Raising a lower bound for paired electrons, a few operators at a time: 10 electrons in 8 orbitals of trans-diazene with its N2–N3 bond stretched to 2.25 Å

trans-diazene (H₂N₂, SMILES [H]/N=N/[H], with its heavy atoms numbered from the left), with its N2–N3 bond stretched from 1.23 to 2.25 Å. Bond lengths in Å: H1–N2 1.03. We keep 10 electrons in 8 localized RHF/cc-pVDZ orbitals, and freeze the other 6. Filled in the mean field: 1 = σ(H1–N2), 2 = sp(N2), 3 = sp(N3), 4 = σ(N2–N3), 5 = π(N2–N3). Empty: 6 = π*(N2–N3), 7 = σ*(N2–N3), 8 = σ*(H1–N2).

We keep only the states in which every orbital is empty or holds a pair (seniority zero), so that each orbital is a pseudospin. Let b_p remove the pair from orbital p, and n_p = b_p†b_p. Operators on different orbitals commute, b_p b_p = 0 and b_p b_p† = 1 − n_p. Then H = Σ ε_p n_p + Σ_(p<q) [V_pq n_p n_q + K_pq (b_p†b_q + b_q†b_p)], where ε is the energy of a pair, V the repulsion of two pairs and K the exchange integral. It is defined by these rounded values, in millihartree, and any others are zero.
ε1 = −8342, ε2 = −8294, ε3 = −7178, ε4 = −7694, ε5 = −7262, ε6 = −7547, ε7 = −7723, ε8 = −6089
V12 = 1965, V13 = 849, V14 = 1520, V15 = 1471, V16 = 1557, V17 = 1614, V18 = 2367, V23 = 855, V24 = 1625, V25 = 1563, V26 = 1682, V27 = 1750, V28 = 1838, V34 = 1625, V35 = 1563, V36 = 1682, V37 = 1750, V38 = 799, V45 = 1599, V46 = 1695, V47 = 1565, V48 = 1398, V56 = 1351, V57 = 1700, V58 = 1356, V67 = 1826, V68 = 1432, V78 = 1481
K12 = 17, K14 = 25, K15 = 24, K16 = 26, K17 = 26, K18 = 166, K24 = 44, K25 = 47, K26 = 56, K27 = 55, K28 = 37, K34 = 44, K35 = 47, K36 = 56, K37 = 55, K45 = 20, K46 = 16, K47 = 207, K48 = 13, K56 = 221, K57 = 18, K58 = 11, K67 = 22, K68 = 14, K78 = 16

E₀ is the lowest energy of this H for 5 pairs. Leaving out states can only raise the energy, so a lower bound for this H is not one for the whole active space. ⟨H⟩ is linear in the moments, the expectation values of normal-ordered products. As H is real, we can take the state to be real, so that a product and its adjoint have the same moment. Minimizing ⟨H⟩ over all values of the moments that meet a chosen set of necessary conditions is a semidefinite program, and gives a lower bound (the moment or sum-of-squares hierarchy, or bootstrap).

The conditions that we impose are:
- Products of occupations have the moments of some probability distribution over determinants with 5 pairs. Any other moment has the box bounds ±0.5.
- The square O†O has ⟨O†O⟩ ≥ 0 for every real combination O of the operators in a chosen basis, so that their moment matrix ⟨A†B⟩ is positive semidefinite. The basis can hold products of b, b† and n on up to two orbitals. The matrix has a block for each change in the number of pairs: b (with nb), b† (with nb†), b†b (with 1, n and nn), bb and b†b†. A moment enters the program when it first appears in H or in a condition, so a larger basis can bring new unknowns. So we test a candidate on the known part of its matrix, leaving out the operators whose products with it are new moments.

This H is small enough to diagonalize, so we do that first. To make a trial state, we take the main kets of the exact lowest state, and optimize and round their amplitudes. This trial state, which we don't normalize, gives an upper bound. Its kets list the orbitals that hold a pair.
ψ = 500|1 2 3 4 5⟩ − 365|1 2 3 4 6⟩ − 201|1 2 3 5 7⟩ + 143|1 2 3 6 7⟩ − 45|2 3 4 5 8⟩ + 33|2 3 4 6 8⟩ + 18|2 3 5 7 8⟩ − 14|1 2 4 5 7⟩ − 14|1 3 4 5 7⟩ − 13|2 3 6 7 8⟩ + 11|1 2 4 6 7⟩ + 11|1 3 4 6 7⟩ − 9|1 2 4 5 6⟩ − 9|1 3 4 5 6⟩ − 8|1 3 4 5 8⟩ + 6|1 3 4 6 8⟩ − 4|2 3 4 5 7⟩ + 4|1 2 5 6 7⟩ + 4|1 3 5 6 7⟩ + 3|2 3 4 6 7⟩ + 3|1 3 5 7 8⟩
Its energy is U ≈ −24400.411, and its correlation energy, counted from its first ket, is 265. The orbitals hold 1.98, 2.00, 2.00, 1.73, 1.31, 0.69, 0.28 and 0.02 electrons, each rounded separately. By the gap we mean U minus the lower bound, and by a gain or loss a rise or fall of the lower bound. We also use E₀ to judge our progress and decide when to stop.

We start with these operators in the basis:
Block b†: b1†, b2†, b3†, b4†, b5†, b6†, b7†, b8†
The bound is then −24557.8.

At each step we look for single operators or small groups that would rule out the current minimizer, and shortlist them, mainly by cheap estimates that use ψ. We try each candidate by solving again, and keep the one that raises the bound most per operator. Those that we show or work through are picked afterwards: the winner, and a sample that favours large gains and violations. Choices are made before rounding, and ties or very near ties are broken arbitrarily. Gains, losses and computed bounds follow from the rounded gaps, so a very small gain or loss shows as zero. Moments, matrix entries, weights and other diagnostics are each rounded from unrounded values, so they can disagree in the last digits, or show as zero when small. Numbers are computed in floating point unless they are called proved. Proved bounds are rounded outwards, and the windows between them come from the printed numbers, as do percentages. By the minimizer we mean the optimal moments, taken near their analytic centre if they aren't unique.

The dual solution is a certificate: it writes ⟨H⟩ as the bound plus nonnegative terms, such as weighted squares. A term's slack is its value in ψ, so the slacks add up to the gap and show where the bound, or ψ, falls short. In a tight certificate, an operator's square can therefore have a large weight only if the operator nearly annihilates ψ. A certificate's split into squares isn't unique, so squares that we quote in different places can come from different splits. If a square averages to −v at the minimizer, forcing it up to zero should raise the bound by about kv²/2, where k is its stiffness. A new operator often gains more than that, since it allows other squares too. One extra solve gives the stiffness of every square: 1/k = gᵀ(∇²Φ)⁻¹g, where g is the gradient of that average with respect to the independent moments, and Φ = −μ Σ log det is the interior-point solver's barrier, summed over the blocks and scalar inequalities, at the central path's point with μ = gap/200. These estimates can be a poor guide, so we leave them out at steps where box bounds account for much of the gap, and out of a step's table, or its set of worked examples, if that has an estimate far above the gap.

Step 1. The gap is 157.4. We try 22 candidates, and show 8.
Terms with most slack, taking at most one from each block: the square of b4† + 0.97 b7† + 0.18 b3† + 0.16 b6† + … with weight 194 has 55; 377⟨n1n2n3n5n7⟩ has 34; 102⟨n1n2n3n4n6⟩ has 30.
(a) The minimizer has ⟨n5n6⟩ = 0.44 (0.00 in ψ), ⟨n5⟩ = 0.55, ⟨n6⟩ = 0.44 and ⟨b5†b6⟩ = −0.5. For O = b5†b6 + 0.6 n5,
⟨O†O⟩ = [⟨n6⟩ − ⟨n5n6⟩] + 0.36⟨n5⟩ + 1.2⟨b5†b6⟩ = 0.00 + 0.20 − 0.60 = −0.40, against 0.011 in ψ.
Adding n5 and b5†b6 would give the enlarged matrix the lowest eigenvalue −0.29, whose eigenvector's square has stiffness 6000, which suggests a gain of 252, except that a gain can't exceed the gap. They gain 50.9.
(b) The minimizer has ⟨n4n7⟩ = 0.45 (0.00 in ψ), ⟨b4†b7⟩ = −0.49 (−0.34 in ψ; coefficient 414 in ⟨H⟩, counting every term with this moment) and ⟨n7⟩ = 0.45. For O = n7b4† + 0.6 b7†,
⟨O†O⟩ = [⟨n7⟩ − ⟨n4n7⟩] + 0.36[1 − ⟨n7⟩] + 1.2⟨b4†b7⟩ = 0.00 + 0.20 − 0.59 = −0.39, against 0.035 in ψ.
Adding n7b4† would bring in 6 new moments, and give eigenvalue −0.37 and stiffness 4900, so we expect 335, except that a gain can't exceed the gap. It gains 99.5.
(c) For O = n6b5† + 0.9 n5b6†,
⟨O†O⟩ = [⟨n6⟩ − ⟨n5n6⟩] + 0.81[⟨n5⟩ − ⟨n5n6⟩] + 1.8⟨b5†b6⟩ = 0.00 + 0.09 − 0.90 = −0.81, against 0.019 in ψ.
Adding n5b6† and n6b5† would bring in 12 new moments, and give eigenvalue −0.72 and stiffness 620, so we expect 161, except that a gain can't exceed the gap. They gain 68.1, and separately they gain 55.4 and 68.1.
Gains from other candidates: n4 and b4†b7 → 86.7; n5, b5†b6 and n5n6 → 68.1; n5b6† → 55.4; n6b5† → 68.1; n8b7† → 0.4.
We keep n7b4†. To see why n7b4† and b7† go together, note that n7b4†|1 2 3 5 7⟩ = b7†|1 2 3 4 5⟩. These kets have amplitudes −201 and 500 in ψ, so they cancel in n7b4† + 0.4 b7†. Its square averages to less than 0.0001 in ψ, against 0.14 for n7b4† alone. The new certificate has n7b4† in the square of n7b4† + 0.38 b7†, with weight 415, and its cross terms with n7b4† supply 317 of the coefficient 414 of ⟨b4†b7⟩ in ⟨H⟩.

In tables, O combines the new operators, and perhaps some already in the basis, so that its square has a negative average at the minimizer.

Step 2. The gap is 57.9. We try 30 candidates, and show 9.
Terms with most slack: 64⟨n1n2n3n4n6⟩ has 19; the square of b1† + 0.79 b2† + 0.65 b7† + 0.57 b3† + … with weight 38 has 19.
The off-diagonal moments that lower the minimizer's energy most, relative to ψ, are ⟨b6†b7⟩ = −0.43 (0.00 in ψ; coefficient 44 in ⟨H⟩), ⟨b7†b8⟩ = −0.43 (0.00 in ψ; coefficient 32 in ⟨H⟩), ⟨b6†b8⟩ = −0.42 (0.00 in ψ; coefficient 28 in ⟨H⟩) and ⟨b5†b6⟩ = −0.5 (−0.475 in ψ; coefficient 442 in ⟨H⟩).
The minimizer has ⟨n6⟩ = 0.01 (0.35 in ψ), ⟨n5⟩ = 0.75, ⟨n5n6⟩ = 0.01 and ⟨b5†b6⟩ = −0.5. For O = n6 + 0.5 b6†b5,
⟨O†O⟩ = ⟨n6⟩ + 0.25[⟨n5⟩ − ⟨n5n6⟩] + ⟨b5†b6⟩ = 0.01 + 0.19 − 0.50 = −0.30, against 0.034 in ψ.
Adding b6†b5 and n6 gains 33.5.
Other candidates:
add | O | ⟨O†O⟩ | in ψ | gain
n5, b5†b6 | b5†b6 + 0.5 n5 | −0.31 | 0.034 | 34.4
b5, b6 | b6 + 0.5 b5 | −0.30 | 0.034 | 31.2
b6, b7, b8 | b6 + b8 + 0.8 b7 | −2.0 | 0.45 | 15.1
n6b4† | n6b4† − 0.2 b6† | −0.043 | 0.072 | 1.1
n5b6† | b5† + 0.6 n5b6† | −0.083 | 0.011 | 20.5
n6b5† | n6b5† + 0.4 b6† | −0.24 | 0.070 | 35.2
n6b8† | n6b8† + 0.4 b6† | −0.17 | 0.45 | 1.1
n8b6† | n8b6† + 0.4 b8† | −0.18 | 0.16 | 2.5
We keep n6b5†. Note that n6b5†|1 2 3 4 6⟩ = b6†|1 2 3 4 5⟩. These kets have amplitudes −365 and 500 in ψ, so they cancel in n6b5† + 0.73 b6†. Its square averages to less than 0.0001 in ψ, against 0.35 for n6b5† alone. The new certificate has n6b5† in the square of n6b5† + 0.7 b6†, with weight 188, and its cross terms with n6b5† supply 262 of the coefficient 442 of ⟨b5†b6⟩ in ⟨H⟩.

Step 3. The gap is 22.73. We try 30 candidates, and show 11.
Terms with most slack: the square of b1† + 0.84 b2† + 0.81 b6† + 0.81 b3† + … with weight 27 has 13; 6.5(0.5 + ⟨b7†b8⟩) has 3.3.
(a) The minimizer has ⟨b7†b8⟩ = −0.5 (0.00 in ψ; coefficient 32 in ⟨H⟩), ⟨n8⟩ = 0 and ⟨n7n8⟩ = 0. For O = n8b7† + 0.4 b8†,
⟨O†O⟩ = [⟨n8⟩ − ⟨n7n8⟩] + 0.16[1 − ⟨n8⟩] + 0.8⟨b7†b8⟩ = 0.00 + 0.16 − 0.40 = −0.24, against 0.17 in ψ.
Adding n8b7† would bring in 7 new moments, and give eigenvalue −0.25 and stiffness 360, so we expect 11. It gains 5.22.
(b) The minimizer has ⟨n7⟩ = 0.13. For O = n8b7† + 0.9 n7b8†,
⟨O†O⟩ = [⟨n8⟩ − ⟨n7n8⟩] + 0.81[⟨n7⟩ − ⟨n7n8⟩] + 1.8⟨b7†b8⟩ = 0.00 + 0.11 − 0.90 = −0.79, against 0.12 in ψ.
Adding n7b8† and n8b7† would bring in 13 new moments, and give eigenvalue −0.62 and stiffness 100, so we expect 19. They gain 5.22, and separately they gain 1.14 and 5.22.
(c) The minimizer has ⟨b5†b7⟩ = 0.36 (0.00 in ψ; coefficient 36 in ⟨H⟩) and ⟨n5n7⟩ = 0.13. For O = n7b5† − 0.4 b7†,
⟨O†O⟩ = [⟨n7⟩ − ⟨n5n7⟩] + 0.16[1 − ⟨n7⟩] − 0.8⟨b5†b7⟩ = 0.000 + 0.139 − 0.288 = −0.149, against 0.18 in ψ.
Adding n7b5† would bring in 5 new moments, and give eigenvalue −0.19 and stiffness 60, so we expect 1.1. It gains 1.72.
Gains from other candidates: b4†b8 and n4n7 → 4.07; n7 and b7†b8 → 5.20; b8†b7 and n8 → 5.19; b7 and b8 → 5.19; n8b1† → 2.62; n8b4† → 2.66; n6b7† → 0.19; b4b7 and b7b8 → 4.07.
We keep n8b7†. The new certificate has n8b7† in the square of n8b7† + 0.6 b4† − 0.6 n7b4† + 0.03 b8†, with weight 284, and its cross terms with n8b7† supply 15 of the coefficient 32 of ⟨b7†b8⟩ in ⟨H⟩.

Step 4. The gap is 17.51. We try 28 candidates, and show 7.
The minimizer has ⟨n6b5†b8⟩ = 0.35 (0.00 in ψ; coefficient 0 in ⟨H⟩), ⟨n5n6⟩ = 0.01 and ⟨n6n8⟩ = 0.00. For O = b5b6 − b6b8,
⟨O†O⟩ = ⟨n5n6⟩ + ⟨n6n8⟩ − 2⟨n6b5†b8⟩ = 0.01 + 0.00 − 0.70 = −0.69, against 0.004 in ψ.
Adding b5b6 and b6b8 gains 3.94.
Other candidates:
add | O | ⟨O†O⟩ | in ψ | gain
b5†b8, n5n6 | b5†b8 − n5n6 | −0.69 | 0.004 | 3.94
n6, b6†b8 | b6†b8 + 0.7 n6 | −0.54 | 0.18 | 3.99
b6, b7, b8 | b6 + b8 + 0.8 b7 | −1.4 | 0.45 | 7.48
n8b1† | n8b1† + 0.1 b8† | −0.010 | 0.0001 | 1.45
n7b5† | n7b5† − 0.4 b7† | −0.14 | 0.18 | 3.61
n8b6† | n8b6† + 0.4 b8† | −0.24 | 0.16 | 4.07
We keep n8b6†. The new certificate has n8b6† in the square of n8b6† + 0.98 b5† − 0.98 n6b5† + 0.06 b8† + …, with weight 69, and its cross terms with n8b6† supply 8.5 of the coefficient 28 of ⟨b6†b8⟩ in ⟨H⟩.

Step 5. The gap is 13.44. We try 30 candidates, and show 9.
The minimizer has ⟨n8⟩ = 0.001 (0.008 in ψ), ⟨b1†b8⟩ = −0.104 (−0.089 in ψ; coefficient 332 in ⟨H⟩) and ⟨n1n8⟩ = 0. For O = n8b1† + 0.1 b8†,
⟨O†O⟩ = [⟨n8⟩ − ⟨n1n8⟩] + 0.01[1 − ⟨n8⟩] + 0.2⟨b1†b8⟩ = 0.0010 + 0.0100 − 0.0208 = −0.0098, against 0.0001 in ψ.
Adding n8b1† would bring in 6 new moments. It gains 1.01.
Other candidates:
add | O | ⟨O†O⟩ | in ψ | gain
n6, b6†b7 | b6†b7 + 0.8 n6 | −0.44 | 0.31 | 3.37
b8†b6, b8†b7 | b8†b7 + 0.8 b8†b6 | −0.44 | 0.36 | 3.35
n6b5, n6b7 | n6b5 − n6b7 | −0.70 | 0.048 | 5.73
n6b4† | n6b4† − 0.3 b6† | −0.063 | 0.11 | 1.77
n7b5† | n7b5† − 0.3 b7† | −0.12 | 0.12 | 3.76
n7b6† | n7b6† + 0.5 b7† | −0.14 | 0.31 | 1.96
n7b8† | n8b7† + 0.2 n7b8† | −0.0068 | 0.013 | 0.07
b5b6, b6b7 | b5b6 − b6b7 | −0.70 | 0.048 | 5.73
We keep n7b5†.

Step 6. The gap is 9.68. We try 30 candidates, and show 9.
The minimizer has ⟨n7b4†b5⟩ = −0.098 (0.00 in ψ; coefficient 0 in ⟨H⟩), ⟨n4⟩ = 0.863, ⟨n5⟩ = 0.67, ⟨n7⟩ = 0.141, ⟨n4n5⟩ = 0.603, ⟨n4n7⟩ = 0.004, ⟨n5n7⟩ = 0.069, ⟨b4†b5⟩ = −0.10 and ⟨n4n5n7⟩ = 0.002. For O = n7b5† + 0.7 b4† + 0.7 n4b5† − 0.5 b5†,
⟨O†O⟩ = [⟨n7⟩ − ⟨n5n7⟩] + 0.49[1 − ⟨n4⟩] + 0.49[⟨n4⟩ − ⟨n4n5⟩] + 0.25[1 − ⟨n5⟩] + 1.4⟨n7b4†b5⟩ + 1.4[⟨n4n7⟩ − ⟨n4n5n7⟩] − [⟨n7⟩ − ⟨n5n7⟩] + 0.28⟨b4†b5⟩ − 0.7[⟨n4⟩ − ⟨n4n5⟩] = 0.349 (diagonal) − 0.416 (cross terms) = −0.067, against 0.092 in ψ.
Adding n4b5† would bring in 8 new moments, and give eigenvalue −0.035 and stiffness 730, so we expect 0.45. It gains 1.65.
Other candidates:
add | lowest eigenvector of the enlarged matrix | eigenvalue −v | eigenvector's square in ψ | k | kv²/2 | gain
b4†b6, n4n7 | 0.8 n4n7 − 0.6 b4†b6 | −0.12 | 0.019 | 550 | 4.0 | 2.33
n7b4, n7b6 | 0.8 n7b4 − 0.6 n7b6 | −0.12 | 0.020 | 540 | 3.9 | 2.25
n8b1† | 0.8 n8b1† + 0.5 b1† + 0.1 b8† + … | −0.016 | 0.0003 | 16000 | 2.0 | 1.18
n5b7† | 0.9 n7b5† − 0.4 n5b7† + 0.08 n6b5† − 0.04 b7† + … | −0.027 | 0.14 | 1200 | 0.44 | 0.68
n6b7† | 0.7 n7b5† − 0.6 n6b7† − 0.2 b6† − 0.1 b7† + … | −0.13 | 0.27 | 44 | 0.37 | 1.50
n7b6† | 0.8 n7b6† + 0.4 b6† + 0.3 b7† + 0.2 n6b5† + … | −0.13 | 0.18 | 18 | 0.15 | 0.16
b4b7, b6b7 | 0.8 b4b7 − 0.6 b6b7 | −0.12 | 0.020 | 540 | 3.9 | 2.25
b5b6, b6b7 | 0.7 b5b6 − 0.7 b6b7 | −0.20 | 0.021 | 150 | 3.0 | 1.98
We keep n4b5†. Note that n4b5†|1 2 3 4 6⟩ = b5†|1 2 3 4 6⟩. So this ket of ψ is annihilated by n4b5† − b5†. Its square averages to 0.046 in ψ, against 0.30 for n4b5† alone. The new certificate has n4b5† in the square of b5† − 0.5 n7b5† − 0.5 n4b5† − 0.5 n6b5† + …, with weight 449.

Step 7. The gap is 8.03. We try 29 candidates, and show 10.
The minimizer has ⟨n4b5†b6⟩ = −0.469 (−0.41 in ψ; coefficient 0 in ⟨H⟩), ⟨n4n6⟩ = 0.35 (0.30 in ψ), ⟨n4⟩ = 0.863 and ⟨n4n5⟩ = 0.52. For O = b5†b4 + 0.8 b6†b4,
⟨O†O⟩ = [⟨n4⟩ − ⟨n4n5⟩] + 0.64[⟨n4⟩ − ⟨n4n6⟩] + 1.6⟨n4b5†b6⟩ = 0.343 + 0.328 − 0.750 = −0.079, against 0.0028 in ψ.
Adding b5†b4 and b6†b4 would give eigenvalue −0.048 and stiffness 3400, so we expect 3.9. They gain 1.18.
Other candidates:
add | eigenvector | −v | in ψ | k | kv²/2 | gain
b5†b4, b6†b4, n6n7 | 0.7 b5†b4 + 0.6 b6†b4 − 0.3 n6n7 | −0.053 | 0.0088 | 3000 | 4.2 | 1.27
n7b1† | 0.6 n7b1† − 0.6 n8b7† − 0.4 n7b5† − 0.2 b4† + … | −0.0022 | 0.012 | 18000 | 0.04 | 0.05
n8b1† | 0.8 n8b1† + 0.5 b1† + 0.1 b8† + … | −0.016 | 0.0003 | 17000 | 2.2 | 1.42
n4b6† | 0.7 n4b6† + 0.4 n6b5† + 0.4 b5† + 0.4 n4b5† + … | −0.11 | 0.014 | 910 | 5.5 | 1.29
n6b4† | 0.7 n6b4† + 0.5 n7b5† − 0.4 b6† − 0.2 b5† + … | −0.028 | 0.061 | 1700 | 0.67 | 0.77
n7b6† | 0.7 b6† − 0.5 n7b6† + 0.4 n6b5† + 0.4 b5† + … | −0.046 | 0.016 | 2500 | 2.6 | 1.09
n7b8† | 0.6 n7b5† + 0.6 n8b7† + 0.3 n7b8† + 0.2 b4† + … | −0.014 | 0.038 | 470 | 0.05 | 0.12
b4b5, b4b6 | 0.8 b4b6 + 0.6 b4b5 | −0.042 | 0.0039 | 3200 | 2.8 | 1.02
b5†b7†, b6†b7† | 0.8 b5†b7† + 0.6 b6†b7† | −0.045 | 0.0032 | 2800 | 2.8 | 1.09
We keep n8b1†. Note that n8b1†|2 3 4 5 8⟩ = b8†|1 2 3 4 5⟩. These kets have amplitudes −45 and 500 in ψ, so they cancel in n8b1† + 0.09 b8†. Its square averages to 0.000016 in ψ, against 0.0080 for n8b1† alone. The new certificate has n8b1† in the square of n8b1† − 0.43 b1† + 0.05 b8† + …, with weight 3065, and its cross terms with n8b1† supply 323 of the coefficient 332 of ⟨b1†b8⟩ in ⟨H⟩.

Step 8. The gap is 6.61. We try 29 candidates, and show 8.
Off the diagonal, the energy is lowered most by ⟨b6†b7⟩ = −0.08 (0.00 in ψ; coefficient 44 in ⟨H⟩), ⟨b7†b8⟩ = −0.09 (0.00 in ψ; coefficient 32 in ⟨H⟩), ⟨b6†b8⟩ = −0.09 (0.00 in ψ; coefficient 28 in ⟨H⟩) and ⟨b3†b7⟩ = −0.036 (−0.025 in ψ; coefficient 110 in ⟨H⟩).
add | eigenvector | −v | in ψ | k | kv²/2 | gain
b5†b4, b6†b4 | 0.8 b5†b4 + 0.6 b6†b4 | −0.046 | 0.0031 | 3800 | 4.0 | 1.15
n1b6† | 0.7 n8b6† + 0.4 n1b6† − 0.4 b6† − 0.3 n8b1† + … | −0.0034 | 0.0035 | 33000 | 0.19 | 0.35
n1b7† | 0.7 n8b7† + 0.4 n1b7† − 0.4 b7† − 0.3 n8b1† + … | −0.0034 | 0.0036 | 120000 | 0.69 | 0.93
n4b6† | 0.7 n4b6† + 0.4 n4b5† + 0.4 b5† + 0.4 n6b5† + … | −0.10 | 0.012 | 1000 | 5.0 | 1.21
n7b6† | 0.7 b6† − 0.5 n7b6† + 0.4 b5† + 0.4 n6b5† + … | −0.045 | 0.015 | 3300 | 3.3 | 1.12
n6b8† | 0.9 n8b6† + 0.3 n6b8† + 0.2 b6† + 0.1 b5† + … | −0.016 | 0.028 | 810 | 0.10 | 0.16
n7b8† | 0.8 n8b7† + 0.5 n7b8† − 0.4 n7b5† + 0.1 b7† + … | −0.050 | 0.054 | 210 | 0.26 | 0.59
b4b5, b4b6 | 0.8 b4b6 + 0.6 b4b5 | −0.044 | 0.0034 | 3900 | 3.8 | 1.09
We keep n4b6†. Note that n6b5†|1 2 3 4 6⟩ = n4b6†|1 2 3 4 5⟩. These kets have amplitudes −365 and 500 in ψ, so they cancel in n6b5† + 0.73 n4b6†. Its square averages to 0.046 in ψ, against 0.35 for n6b5† alone. The new certificate has n4b6† in the square of n6b5† + 0.72 n4b5† + 0.56 n4b6† − 0.54 b5† + …, with weight 15.

Step 9. The gap is 5.40. We try 30 candidates, and show 6.
Terms with most slack: the square of b2† + 0.72 b5† + 0.5 b4† + 0.41 b6† + … with weight 214 has 2.6.
add | eigenvector | −v | in ψ | k | kv²/2 | gain
b7†b4, n7, b7†b8 | 0.7 b7†b8 + 0.7 n7 + 0.2 b7†b4 | −0.081 | 0.0057 | 1300 | 4.3 | 1.22
n8b1, n8b7 | 0.7 n8b1 − 0.7 n8b7 | −0.0086 | 0.00068 | 37000 | 1.4 | 0.99
n1b7† | 0.7 n8b7† + 0.4 n1b7† − 0.4 b7† − 0.3 n8b1† + … | −0.0034 | 0.0036 | 160000 | 0.92 | 1.03
n6b7† | 0.5 b5† + 0.5 n6b5† − 0.4 n7b5† + 0.2 n6b7† + … | −0.0056 | 0.0090 | 10000 | 0.16 | 0.33
n7b8† | 0.8 n8b7† + 0.5 n7b8† − 0.1 n7b5† + 0.1 b7† + … | −0.044 | 0.044 | 650 | 0.63 | 0.68
b1b8, b7b8 | 0.7 b1b8 − 0.7 b7b8 | −0.0086 | 0.00068 | 37000 | 1.4 | 0.99
We keep n1b7†. The new certificate has n1b7† in the square of n8b7† − 0.87 b7† + 0.86 n1b7† + 0.61 b4† + …, with weight 293.

Step 10. The gap is 4.37. We try 31 candidates, and show 6.
Off the diagonal, the energy is lowered most by ⟨b6†b7⟩ = −0.09 (0.00 in ψ; coefficient 44 in ⟨H⟩), ⟨b6†b8⟩ = −0.08 (0.00 in ψ; coefficient 28 in ⟨H⟩) and ⟨b3†b7⟩ = −0.037 (−0.025 in ψ; coefficient 110 in ⟨H⟩).
add | eigenvector | −v | in ψ | k | kv²/2 | gain
b6†b5, n6, b6†b8 | 0.7 b6†b8 + 0.6 n6 + 0.4 b6†b5 | −0.059 | 0.0042 | 870 | 1.5 | 0.60
b5, b6, b8 | 0.7 b8 + 0.6 b6 + 0.4 b5 | −0.040 | 0.0075 | 1000 | 0.80 | 0.55
n4b5, n4b6, n4b7 | 0.7 n4b7 + 0.6 n4b6 + 0.4 n4b5 | −0.057 | 0.0038 | 440 | 0.71 | 0.67
n1b6† | 0.7 n8b6† + 0.4 n1b6† − 0.4 b6† − 0.3 n8b1† + … | −0.0027 | 0.0031 | 55000 | 0.20 | 0.41
n6b4† | 0.5 n4b6† − 0.4 n6b4† + 0.4 b5† + 0.4 n6b5† + … | −0.0070 | 0.0092 | 7200 | 0.18 | 0.33
n4b8† | 0.8 n8b6† + 0.4 b8† − 0.4 n4b8† − 0.1 n4b6† + … | −0.022 | 0.026 | 23 | 0.01 | 0.01
We keep n1b6†.

Step 11. The gap is 3.96. We try 31 candidates, and show 8.
Terms with most slack: the square of b2† + b5† + 0.65 b1† − 0.53 n8b1† + … with weight 287 has 1.9.
add | eigenvector | −v | in ψ | k | kv²/2 | gain
b7†b5, b7†b6, n4n7 | 0.7 n4n7 + 0.6 b7†b6 + 0.4 b7†b5 | −0.053 | 0.0032 | 470 | 0.66 | 0.69
b5, n1b6, n4b7 | 0.7 n4b7 + 0.6 n1b6 + 0.4 b5 | −0.053 | 0.0040 | 440 | 0.62 | 0.59
n1b5, n1b6, n4b7 | 0.7 n4b7 + 0.6 n1b6 + 0.4 n1b5 | −0.054 | 0.0032 | 450 | 0.66 | 0.61
n1b3† | 0.8 n1b3† + 0.5 b3† + 0.03 n1b7† + 0.03 b1† + … | −0.0036 | 0.00074 | 42000 | 0.27 | 0.13
n6b4† | 0.5 n6b5† + 0.4 n4b6† − 0.4 n6b4† + 0.4 b5† + … | −0.0062 | 0.0089 | 8000 | 0.15 | 0.33
n5b6† | 0.7 n5b6† + 0.6 n6b5† + 0.3 n8b6† − 0.3 n1b6† + … | −0.0015 | 0.0017 | 22000 | 0.02 | 0.09
n6b7† | 0.6 n6b5† + 0.5 b5† − 0.4 n7b5† + 0.2 n6b7† + … | −0.0058 | 0.0093 | 7900 | 0.13 | 0.32
b4b5, b4b6, b4b7 | 0.7 b4b7 + 0.6 b4b6 + 0.4 b4b5 | −0.053 | 0.0031 | 450 | 0.63 | 0.60
We keep n6b4†.

Step 12. The gap is 3.63. We try 30 candidates, and show 7.
add | eigenvector | −v | in ψ | k | kv²/2 | gain
b8, n7b5, n7b8 | 0.6 n7b8 + 0.6 n7b5 + 0.6 b8 | −0.063 | 0.034 | 10 | 0.02 | 0.02
n1b3† | 0.8 n1b3† + 0.5 b3† + 0.03 n1b7† + 0.03 n8b1† + … | −0.0040 | 0.00082 | 41000 | 0.33 | 0.14
n6b3† | 0.8 b3† − 0.5 n6b3† − 0.1 b4† + 0.07 b5† + … | −0.00080 | 0.00028 | 890000 | 0.28 | 0.43
n8b3† | 0.8 b3† − 0.5 n8b3† + 0.04 b7† + 0.03 b6† + … | −0.0015 | 0.00030 | 280000 | 0.32 | 0.14
n7b8† | 0.5 n8b7† + 0.5 n7b5† + 0.4 b4† + 0.4 n7b8† + … | −0.010 | 0.034 | 110 | 0.01 | 0.10
b1b8, b2b8 | 0.9 b1b8 − 0.4 b2b8 | −0.0013 | 0.00053 | 320000 | 0.27 | 0.43
b2†b6†, b5†b6† | 0.9 b2†b6† − 0.4 b5†b6† | −0.0016 | 0.00050 | 260000 | 0.33 | 0.23
We keep n6b3†. The new certificate has n6b3† in the square of n6b3† − 0.79 b3† + 0.24 n6b5† + 0.18 b6† + …, with weight 1006.

Steps 13 and 14, showing only what we keep:
step | gap | add | O | ⟨O†O⟩ | in ψ | gain
13 | 3.20 | n6b2† | b2† − 0.7 n6b2† − 0.4 b5† − 0.3 b6† | −0.0014 | 0.00077 | 0.32
14 | 2.880 | n7b3† | n7b3† − 0.8 b3† − 0.6 n6b3† + 0.06 n6b5† | −0.00089 | 0.00037 | 0.193

Step 15. The gap is 2.687. We try 30 candidates, and show 5.
Off the diagonal, the energy is lowered most by ⟨b6†b7⟩ = −0.04 (0.00 in ψ; coefficient 44 in ⟨H⟩), ⟨b2†b8⟩ = −0.029 (−0.015 in ψ; coefficient 74 in ⟨H⟩), ⟨b4†b8⟩ = −0.04 (0.00 in ψ; coefficient 26 in ⟨H⟩) and ⟨b5†b7⟩ = −0.023 (0.000 in ψ; coefficient 36 in ⟨H⟩).
Gains from some candidates: b7†b4, n7 and b7†b8 → 0.143; n5b4† → 0.084; b1b8 and b2b8 → 0.190; b4b5, b4b6 and b4b8 → 0.014; b3†b8† and b7†b8† → 0.064.
A larger group can help where its members can't. So when progress is slow, we may also add many of a block's operators at once, and repeatedly drop those that the certificate needs least. Of the groups along the way that are small enough for one step (never over 14) and keep over 15% of the gain that the pruning starts with, we take the one that gains most per operator. Blocks that lack fewer than four operators are left out. A dash means that the operators added gain too little to be worth pruning, or that pruning left no such group. In blocks b†b, b and b† the pruning starts from only 40 of the missing operators.
block | missing operators | gain from all | group left by pruning | its gain | per operator
b†b | 93 | 2.524 | b1†b2, b1†b4, b1†b5, b1†b6, b1†b7, b4†b5, b4†b6, n1n8, n4n7 | 1.115 | 0.124
b | 64 | 2.495 | n7b4, n7b5, n7b6, n8b1, n8b2, n8b4, n8b5, n8b6, n8b7 | 1.084 | 0.120
b† | 42 | 1.707 | n1b2†, n5b1†, n6b1†, n5b2†, n7b2†, n5b4†, n4b7†, n5b6†, n5b7†, n6b7†, n7b6†, n7b8† | 1.148 | 0.096
bb | 28 | 1.209 | b1b5, b1b6, b1b7, b1b8, b2b8, b4b8, b5b8, b6b8, b7b8 | 1.007 | 0.112
b†b† | 28 | 0.256 | b3†b8†, b7†b8† | 0.064 | 0.032
We keep b1†b2, b1†b4, b1†b5, b1†b6, b1†b7, b4†b5, b4†b6, n1n8 and n4n7.

Steps 16 to 18, showing only what we keep:
step | gap | add | O | ⟨O†O⟩ | in ψ | gain
16 | 1.572 | n1b2† | n1b2† + 0.8 b4† + 0.37 b7† | −0.0079 | 0.00093 | 0.253
17 | 1.319 | n8b2† | n6b2† + n8b2† − 0.8 b2† + 0.03 b8† | −0.00037 | 0.00084 | 0.173
18 | 1.146 | n2b3† | n2b3† − 0.9 b2† + 0.5 n6b3† | −0.0016 | 0.00038 | 0.237

With 26 operators added, the bound is −24401.320 and the gap is 0.909. We stop here to keep the program small.

Gains from completing one block: b†b → 0.746; b → 0.733; b† → 0.657; bb → 0.260; b†b† → 0.440.
Putting every allowed operator into the basis would leave a gap of 0.163.

To see which of the first 17 choices still matter, we take each out of the final basis in turn:
operators | gain when added | loss if removed now
n7b4† | 99.5 | 70.3
n6b5† | 35.2 | 35.0
n8b7† | 5.22 | 5.61
n8b6† | 4.07 | 1.438
n7b5† | 3.76 | 0.329
n4b5† | 1.65 | 0.051
n8b1† | 1.42 | 3.45
n4b6† | 1.21 | 1.423
n1b7† | 1.03 | 0.137
n1b6† | 0.41 | 0.110
n6b4† | 0.33 | 0.135
n6b3† | 0.43 | 0.101
n6b2† | 0.32 | 0.057
n7b3† | 0.193 | 0.011
b1†b2, b1†b4, b1†b5, b1†b6, b1†b7, b4†b5, b4†b6, n1n8, n4n7 | 1.115 | 1.410
n1b2† | 0.253 | 0.251
n8b2† | 0.173 | 0.297

The sum-of-squares certificate for the conditions that we chose, rounded to rational numbers and verified in exact arithmetic, proves E₀ ≥ −24401.321. These are some of its main squares:
weight | operator | slack
2077 | n8b1† − 0.33 b1† + 0.26 b2† − 0.23 n1b2† + … | 0.07
1833 | n8b2† − 0.61 b2† − 0.29 b3† + 0.29 n2b3† + … | 0.01
750 | b2† − 0.46 n1b2† + 0.22 b3† − 0.22 n2b3† + … | 0.01
711 | b1† + 0.46 n1b2† + 0.18 b3† − 0.18 n2b3† + … | 0.16
659 | b3† − 0.59 n6b3† + 0.34 n2b3† − 0.17 n7b3† + … | 0.01
370 | n7b4† + 0.43 b7† − 0.12 n8b7† − 0.1 n7b3† + … | 0.06

With the trial state, we have proved −24401.321 ≤ E₀ ≤ −24400.411, a window of 0.910, or 0.34% of ψ's correlation energy. Our earlier diagonalization gave E₀ ≈ −24400.574, so the lower bound is off by 0.747 and the upper by 0.163.